Closed-form bounds for a C₂₀H₁₆ hydrocarbon with three hexagons in the Hubbard model

The molecule is C₂₀H₁₆, with the SMILES C(=C(c1ccccc1)c1ccccc1)c1ccccc1. Its 20 carbons, numbered in that order, have one π orbital each, and the 22 bonds are 1–2–…–8, 9–10–11–12–13–14, 15–16–17–18–19–20, 1–15, 2–9, 3–8, 9–14 and 15–20. The Hamiltonian is H = −t Σ hᵢⱼ + U Σ nᵢ↑nᵢ↓, where hᵢⱼ = Σσ (c†ᵢσ cⱼσ + h.c.) hops along a bond. Here t = 1 and U = 4, so energies are in units of t.

We bracket E₀, the lowest energy of this finite lattice model with 20 π electrons, from the bond graph and its spectrum. Working figures are rounded, while bounds come from interval arithmetic.

Bounds are rounded outwards (lower ones down, upper ones up), and working figures to the nearest. Gaps and percentages come from the printed bounds, and a percentage after “at least” is rounded down.

The graph is bipartite, with the 10 atoms 1, 3, 5, 7, 9, 11, 13, 16, 18 and 20 on one sublattice and 10 on the other, so by Lieb's theorem the ground state has spin 0. Its adjacency matrix A has no zero eigenvalues, and the eigenvalues are ±x, where y = x² solves y¹⁰ − 22y⁹ + 203y⁸ − … + 64 = 0. So x = 2.3583, 2.0840, 2, 1.5718, 1.1994, 1 (four times) and 0.4317. Dropping the repulsion gives E₀ ≥ −2Σx ≥ −27.291.

At half filling the repulsion equals 2Σ(nᵢ − 1)². Shared equally among each atom's bonds, it leaves 22 dimers, whose lowest states are singlets at w/2 − √(w²/4 + 4), with w the mean of 4/degree over the two ends.

degrees | bonds | w | energy ≥
2 and 2 | 12 | 2 | −1.2361
2 and 3 | 8 | 5/3 | −1.3334
3 and 3 | 2 | 4/3 | −1.4416

These add up to −28.3836, worse than dropping the repulsion. Give each atom all of its repulsion and half of each hop. Its d neighbours act as one orbital with hopping √d/2, so that star's lowest energy is 1 − √(1 + d). With 16 of degree 2 and four of degree 3, E₀ ≥ −16×0.7321 − 4×1.0000 = −15.7136.

Langer and Mattis's bound splits H − 20 by spin, into two copies of Tσ + Σsᵢ(nᵢσ − ½), where Tσ is one spin's hopping and sᵢ = 2nᵢ,−σ − 1 = ±1 is conserved. With s the diagonal matrix of those signs, each is at least −½tr√(A² + 1 − (As + sA)). Changing sign on one sublattice reverses only the last term, so by concavity it can be dropped:
E₀ ≥ 20 − tr√(A² + 1) ≈ 20 − 2(2.5616 + 2.3115 + 2.2361 + 1.8629 + 1.5616 + 4×1.4142 + 1.0892) = −14.5594, and the certified bound is E₀ ≥ −14.560.

For upper bounds, let the two spins fill the negative levels of −A with opposite staggered potentials ±Δ. At Δ = 1.5, with ω = √(x² + Δ²), each eigenvalue ±x contributes −x²/ω to the hopping energy and Δ/ω to the total staggered moment.

x | eigenvalues | ω | x²/ω | Δ/ω
2.3583 | 2 | 2.795 | 1.990 | 0.537
2.0840 | 2 | 2.568 | 1.691 | 0.584
2.0000 | 2 | 2.500 | 1.600 | 0.600
1.5718 | 2 | 2.173 | 1.137 | 0.690
1.1994 | 2 | 1.921 | 0.749 | 0.781
1.0000 | 8 | 1.803 | 0.555 | 0.832
0.4317 | 2 | 1.561 | 0.119 | 0.961

The hopping energy is −19.012, and the moment per atom is m = 0.7481. Each atom's double occupancy is (1 − mᵢ²)/4, and uneven moments only lower the total, so this spin-density wave's repulsion is at most 20(1 − m²) ≈ 8.807, and E₀ ≤ −10.205. A self-consistent unrestricted determinant reaches −10.224, with |n↑ − n↓| = 0.78 (1), 0.77 (4, 8, 10, 14, 16, 20), 0.76 (5, 6, 7, 11, 12, 13, 17, 18, 19), 0.69 (2), 0.68 (3, 9) and 0.67 (15) on the atoms in brackets.

A product of singlets puts the six-electron ground state on the hexagons {3, 4, 5, 6, 7, 8}, {9, 10, 11, 12, 13, 14} and {15, 16, 17, 18, 19, 20} (at most −3.6687 each) and the two-electron one on 1–2 (2 − √8 = −0.8284). The other three bonds average to zero, so E₀ ≤ −11.834.

With the product of singlets, −14.560 ≤ E₀ ≤ −11.834, a gap of 23% of that state's binding energy from separate atoms. A matrix-product state of bond dimension 200 reaches −12.704, so at least 31% of that gap is on the upper side. The ground state is also a trial state at any other U′, with energy E₀ + (U′ − 4)D, where D = Σ⟨nᵢ↑nᵢ↓⟩. Langer and Mattis's bound is −21.014 at U′ = 1.5 and −8.930 at U′ = 8.5, so (−8.930 + 12.704)/4.5 ≤ D ≤ (−12.704 + 21.014)/2.5. The mean double occupancy D/20 therefore lies between 0.041 and 0.167.